Concavity in a coupling for two electrons on a bow tie

The bonds ⟨ij⟩ are 1–2, 1–3, 2–3, 3–4, 3–5, 4–5. An up and a down electron hop with amplitude −t, and have energy U on the same site and V on bonded sites. Bound the lowest eigenvalue E(U) over the whole range given, and at its midpoint the ground-state mean O of dH/dU, which is the projector on sharing a site.
  (a) t = 1; V = 1; −7 ≤ U ≤ −1
  (b) t = 1; V = 2; −5 ≤ U ≤ −3
  (c) t = 3; V = 3; 0 ≤ U ≤ 4
  (d) t = 3; V = 2; 1 ≤ U ≤ 5

Bounds are rounded outwards (lower ones down, upper ones up). Percentages come from the rounded numbers as printed.

(a) Let ψ depend on the particles' sites, in the order named. No off-diagonal element is positive, so by Perron–Frobenius some ground state is nonnegative and has every symmetry. Up to the site permutations (1 4 2 5) and (1 2), and exchanging the electrons, the amplitudes (with their weights) are ψ₁ on [1,1] (4), ψ₂ on [1,2] (4), ψ₃ on [1,3] (8), ψ₄ on [1,4] (8), ψ₅ on [3,3] (1). The weight w counts the configurations that share an amplitude. H is symmetric for the squared norm Σ wψ², and ⟨H⟩ = Σ wψ(Hψ)/Σ wψ². On the amplitudes, H acts as
  (Hψ)₁ = Uψ₁ − 2ψ₂ − 2ψ₃
  (Hψ)₂ = −2ψ₁ + ψ₂ − 2ψ₃
  (Hψ)₃ = −ψ₁ − ψ₂ − 2ψ₄ − ψ₅
  (Hψ)₄ = −2ψ₃ − 2ψ₄
  (Hψ)₅ = −8ψ₃ + Uψ₅

For any positive ψ, the lowest level is a weighted average of the entry-by-entry ratios Hψ/ψ, as the overlap of ψ with that nonnegative ground state shows. So the least ratio is a lower bound (Barta). Barta's bound at the two ends:
  at U = −7, ψ = (19, 6, 9, 3, 46) gives Hψ = (−163, −50, −77, −24, −394) and E ≥ −163/19 ≥ −8.58
  at U = −1, ψ = (24, 18, 29, 20, 60) gives Hψ = (−118, −88, −142, −98, −292) and E ≥ −59/12 ≥ −4.92
A minimum of linear functions is concave, so in between E lies above the chord through these bounds: E ≥ −4.31 + 0.61U.

The trial state (6, 3, 4, 2, 14) gives
  E ≤ [−336 − 204 − 864 − 192 − 448 + (144 + 196)U]/(144 + 36 + 128 + 32 + 196) = (−2044 + 340U)/536,
so −6.750 ≤ E(−4) ≤ −6.35. The midpoint's ground state is a trial state at both ends, so E(midpoint ± s) ≤ E(midpoint) ± sO. Thus (−4.92 + 6.35)/3 ≤ O ≤ (−6.35 + 8.58)/3, or 0.476 ≤ O ≤ 0.744. Numerically (uncertified) E(−4) ≈ −6.360 and O ≈ 0.629, so the range is 43% of |O|.

(b) Now
  (Hψ)₁ = Uψ₁ − 2ψ₂ − 2ψ₃
  (Hψ)₂ = −2ψ₁ + 2ψ₂ − 2ψ₃
  (Hψ)₃ = −ψ₁ − ψ₂ + ψ₃ − 2ψ₄ − ψ₅
  (Hψ)₄ = −2ψ₃ − 2ψ₄
  (Hψ)₅ = −8ψ₃ + Uψ₅

Barta's bound at the two ends:
  at U = −5, ψ = (22, 8, 12, 5, 53) gives Hψ = (−150, −52, −81, −34, −361) and E ≥ −75/11 ≥ −6.82
  at U = −3, ψ = (23, 11, 17, 10, 56) gives Hψ = (−125, −58, −93, −54, −304) and E ≥ −93/17 ≥ −5.48
The chord gives E ≥ −3.47 + 0.67U.

The trial state (3, 1, 2, 1, 8) gives
  E ≤ [−72 − 32 − 192 − 48 − 128 + (36 + 64)U]/(36 + 4 + 32 + 8 + 64) = (−472 + 100U)/144,
so −6.150 ≤ E(−4) ≤ −6.05. The ends then give (−5.48 + 6.05) ≤ O ≤ (−6.05 + 6.82), or 0.570 ≤ O ≤ 0.770. Numerically E(−4) ≈ −6.071 and O ≈ 0.683, so the range is 29% of |O|.

(c) Now
  (Hψ)₁ = Uψ₁ − 6ψ₂ − 6ψ₃
  (Hψ)₂ = −6ψ₁ + 3ψ₂ − 6ψ₃
  (Hψ)₃ = −3ψ₁ − 3ψ₂ − 6ψ₄ − 3ψ₅
  (Hψ)₄ = −6ψ₃ − 6ψ₄
  (Hψ)₅ = −24ψ₃ + Uψ₅

Barta's bound at the two ends:
  at U = 0, ψ = (22, 19, 31, 24, 54) gives Hψ = (−300, −261, −429, −330, −744) and E ≥ −429/31 ≥ −13.84
  at U = 4, ψ = (21, 22, 37, 32, 53) gives Hψ = (−270, −282, −480, −414, −676) and E ≥ −480/37 ≥ −12.98
The chord gives E ≥ −13.84 + 0.215U.

The trial state (3, 3, 5, 4, 8) gives
  E ≤ [−576 − 468 − 2640 − 1728 − 960 + (36 + 64)U]/(36 + 36 + 200 + 128 + 64) = (−6372 + 100U)/464,
so −13.410 ≤ E(2) ≤ −13.3. The ends then give (−12.98 + 13.3)/2 ≤ O ≤ (−13.3 + 13.84)/2, or 0.160 ≤ O ≤ 0.270. Numerically E(2) ≈ −13.306 and O ≈ 0.214, so the range is 51% of |O|.

(d) Now
  (Hψ)₁ = Uψ₁ − 6ψ₂ − 6ψ₃
  (Hψ)₂ = −6ψ₁ + 2ψ₂ − 6ψ₃
  (Hψ)₃ = −3ψ₁ − 3ψ₂ − ψ₃ − 6ψ₄ − 3ψ₅
  (Hψ)₄ = −6ψ₃ − 6ψ₄
  (Hψ)₅ = −24ψ₃ + Uψ₅

Barta's bound at the two ends:
  at U = 1, ψ = (20, 19, 31, 23, 50) gives Hψ = (−280, −268, −436, −324, −694) and E ≥ −268/19 ≥ −14.11
  at U = 5, ψ = (21, 24, 40, 33, 53) gives Hψ = (−279, −318, −532, −438, −695) and E ≥ −133/10 = −13.3
The chord gives E ≥ −14.3125 + 0.2025U.

The trial state (3, 3, 5, 4, 7) gives
  E ≤ [−576 − 504 − 2720 − 1728 − 840 + (36 + 49)U]/(36 + 36 + 200 + 128 + 49) = (−6368 + 85U)/449,
so −13.705 ≤ E(3) ≤ −13.61. The ends then give (−13.3 + 13.61)/2 ≤ O ≤ (−13.61 + 14.11)/2, or 0.155 ≤ O ≤ 0.250. Numerically E(3) ≈ −13.619 and O ≈ 0.192, so the range is 49% of |O|.